Checking a proposed bound for an Ising model with transverse fields on some sites on a triangle with a tail

Each site has a spin ½ with Pauli matrices X, Y, Z, and a string is a product of these. A bound on the lowest eigenvalue E₀ is claimed by adding the numbered lines. Is the proof sound, and is the claim true?
  (a) H = −4Z₁Z₂ − 4Z₁Z₃ − 4Z₂Z₃ − 4Z₃Z₄ − X₁ − X₂ − 2X₄
    (1) −X₁ − 4Z₁Z₂ − 4Z₁Z₃ ≥ −√33, as these anticommute
    (2) −X₂ − 4Z₂Z₃ ≥ −√17, as these anticommute
    (3) −2X₄ − 4Z₃Z₄ ≥ −2√5, as these anticommute
    Claim: E₀ ≥ −2√5 − √17 − √33
  (b) H = Z₁Z₂ + Z₁Z₃ + Z₂Z₃ + Z₃Z₄ − X₂ − 3X₃ − 2X₄
    (1) Z₁Z₂ + Z₁Z₃ + Z₂Z₃ ≥ −1, as the strings commute, and their product keeps the three terms from all being negative
    (2) −X₂ ≥ −1
    (3) −3X₃ + Z₃Z₄ ≥ −√10, as these anticommute
    (4) −2X₄ ≥ −2
    Claim: E₀ ≥ −4 − √10
  (c) H = −3Z₁Z₂ − 3Z₁Z₃ − 3Z₂Z₃ − 2Z₃Z₄ − 3X₂ − X₃ − 4X₄
    (1) −3X₂ − 3Z₁Z₂ ≥ −3√2, as these anticommute
    (2) −X₃ − 3Z₁Z₃ ≥ −√10, as these anticommute
    (3) −3Z₂Z₃ ≥ −3
    (4) −4X₄ − 2Z₃Z₄ ≥ −2√5, as these anticommute
    Claim: E₀ ≥ −3 − 3√2 − 2√5 − √10
  (d) H = −2Z₁Z₂ − 2Z₁Z₃ − 2Z₂Z₃ − 2Z₃Z₄ − X₂ − 3X₃ − 2X₄
    (1) −2Z₁Z₂ − 2Z₁Z₃ − 2Z₂Z₃ ≥ −2, as one term is frustrated
    (2) −X₂ ≥ −1
    (3) −3X₃ − 2Z₃Z₄ ≥ −√13, as these anticommute
    (4) −2X₄ ≥ −2
    Claim: E₀ ≥ −5 − √13

Proved bounds are rounded outwards (lower ones down, upper ones up). Percentages come from the rounded numbers as printed.

(a) Line by line:
(1) Z₁Z₂ and Z₁Z₃ commute, and leave the cross term 2(−4Z₁Z₂)(−4Z₁Z₃) = 32Z₂Z₃. The square is 33 + 32Z₂Z₃, so the minimum is −√65, not −√33.
(2) (−X₂ − 4Z₂Z₃)² = 17, so the minimum is −√17.
(3) (−2X₄ − 4Z₃Z₄)² = 20, so the minimum is −2√5.
The left sides add up to H. With line (1) corrected, the argument proves only E₀ ≥ −√65 − √17 − 2√5 = −2√5 − √17 − √65 ≥ −16.6575, against the claimed −2√5 − √17 − √33 ≈ −14.3398.

For an upper bound, take these blocks side by side (unnormalized, with Z = 1 on ↑):
  |↑↑⟩ on sites 1 and 2, with ⟨X₁⟩ = ⟨X₂⟩ = 0, ⟨Z₁⟩ = ⟨Z₂⟩ = ⟨Z₁Z₂⟩ = 1
  4|↑↑⟩ + |↑↓⟩ on sites 3 and 4, with ⟨Z₃⟩ = 1, ⟨X₄⟩ = 8/17, ⟨Z₃Z₄⟩ = 15/17
A term's mean is the product of its parts' means in the blocks. This gives ⟨H⟩ = −4 − 4 − 4 − 4·(15/17) − 2·(8/17) = −280/17 ≤ −16.4705. That is below the claimed bound, so the claim is false.

Hence −16.6575 ≤ E₀ ≤ −16.4705, a gap of 1.1% of the trial energy's depth below the spectrum's mean (at 0). Numerically (uncertified) E₀ ≈ −16.5971, so the upper bound has 68% of the slack.

(b) Line by line:
(1) (Z₁Z₂)(Z₁Z₃) = Z₂Z₃, so when the first two terms are negative the third is positive. The cheapest term to give up leaves −1.
(2) (−X₂)² = 1, so the minimum is −1.
(3) (−3X₃ + Z₃Z₄)² = 10, so the minimum is −√10.
(4) (−2X₄)² = 4, so the minimum is −2.
The left sides add up to H. So the proof is sound, and E₀ ≥ −4 − √10 ≥ −7.1623.

For an upper bound, start from the uniform mixture with X₂ = X₃ = X₄ = 1. With c = cos θ and s = sin θ, U = exp(iθG/2) has U†PU = cP + i·sPG if P anticommutes with G. Apply U in turn for
  G = Z₁Y₂, c₁ = 21/29, s₁ = −20/29
  G = Z₃Y₄, c₂ = 40/41, s₂ = −9/41
  G = Y₂Z₃, c₃ = 40/41, s₃ = −9/41
Only products of the fixed strings have nonzero means in the starting state, so ⟨Z₁Z₂⟩ = s₁c₃ = −800/1189, ⟨Z₁Z₃⟩ = 0, ⟨Z₂Z₃⟩ = c₁s₃ = −189/1189, ⟨Z₃Z₄⟩ = s₂ = −9/41, ⟨X₂⟩ = c₁c₃ = 840/1189, ⟨X₃⟩ = c₂c₃ = 1600/1681, ⟨X₄⟩ = c₂ = 40/41. This gives ⟨H⟩ = −800/1189 − 189/1189 − 9/41 − 840/1189 − 3·(1600/1681) − 2·(40/41) ≤ −6.5644.

Hence −7.1623 ≤ E₀ ≤ −6.5644, a gap of 9.1% of the trial energy's depth below the spectrum's mean (at 0). Numerically E₀ ≈ −6.5992, so the lower bound has 94% of the slack.

(c) Line by line:
(1) (−3X₂ − 3Z₁Z₂)² = 18, so the minimum is −3√2.
(2) (−X₃ − 3Z₁Z₃)² = 10, so the minimum is −√10.
(3) (−3Z₂Z₃)² = 9, so the minimum is −3.
(4) (−4X₄ − 2Z₃Z₄)² = 20, so the minimum is −2√5.
The left sides add up to H. So the proof is sound, and E₀ ≥ −3 − 3√2 − 2√5 − √10 ≥ −14.8771.

For an upper bound, take these blocks side by side:
  4|↑↑⟩ + |↑↓⟩ on sites 1 and 2, with ⟨Z₁⟩ = 1, ⟨X₂⟩ = 8/17, ⟨Z₂⟩ = ⟨Z₁Z₂⟩ = 15/17
  3|↑↑⟩ + 2|↑↓⟩ on sites 3 and 4, with ⟨X₃⟩ = 0, ⟨Z₃⟩ = 1, ⟨X₄⟩ = 12/13, ⟨Z₃Z₄⟩ = 5/13
This gives ⟨H⟩ = −3·(15/17) − 3 − 3·(15/17) − 2·(5/13) − 3·(8/17) − 4·(12/13) = −3131/221 ≤ −14.1674.

Hence −14.8771 ≤ E₀ ≤ −14.1674, a gap of 5.0% of the trial energy's depth below the spectrum's mean (at 0). Numerically E₀ ≈ −14.2635, so the lower bound has 86% of the slack.

(d) Line by line:
(1) (−Z₁Z₂)(−Z₁Z₃) = Z₂Z₃, so when the first two terms are negative the third is negative too. The least value is −6, not −2.
(2) (−X₂)² = 1, so the minimum is −1.
(3) (−3X₃ − 2Z₃Z₄)² = 13, so the minimum is −√13.
(4) (−2X₄)² = 4, so the minimum is −2.
The left sides add up to H. With line (1) corrected, the argument proves only E₀ ≥ −6 − 1 − √13 − 2 = −9 − √13 ≥ −12.6056, against the claimed −5 − √13 ≈ −8.6056.

For an upper bound, take these blocks side by side:
  7|↑↑⟩ + |↑↓⟩ on sites 1 and 2, with ⟨Z₁⟩ = 1, ⟨X₂⟩ = 7/25, ⟨Z₂⟩ = ⟨Z₁Z₂⟩ = 24/25
  4|↑↑⟩ + 2|↑↓⟩ + |↓↑⟩ + |↓↓⟩ on sites 3 and 4, with ⟨X₃⟩ = ⟨Z₃Z₄⟩ = 6/11, ⟨Z₃⟩ = ⟨X₄⟩ = 9/11
This gives ⟨H⟩ = −2·(24/25) − 2·(9/11) − 2·(24/25)·(9/11) − 2·(6/11) − 7/25 − 3·(6/11) − 2·(9/11) = −2687/275 ≤ −9.7709. That is below the claimed bound, so the claim is false.

Hence −12.6056 ≤ E₀ ≤ −9.7709, a gap of 29% of the trial energy's depth below the spectrum's mean (at 0). Numerically E₀ ≈ −9.7961, so the lower bound has over 99% of the slack.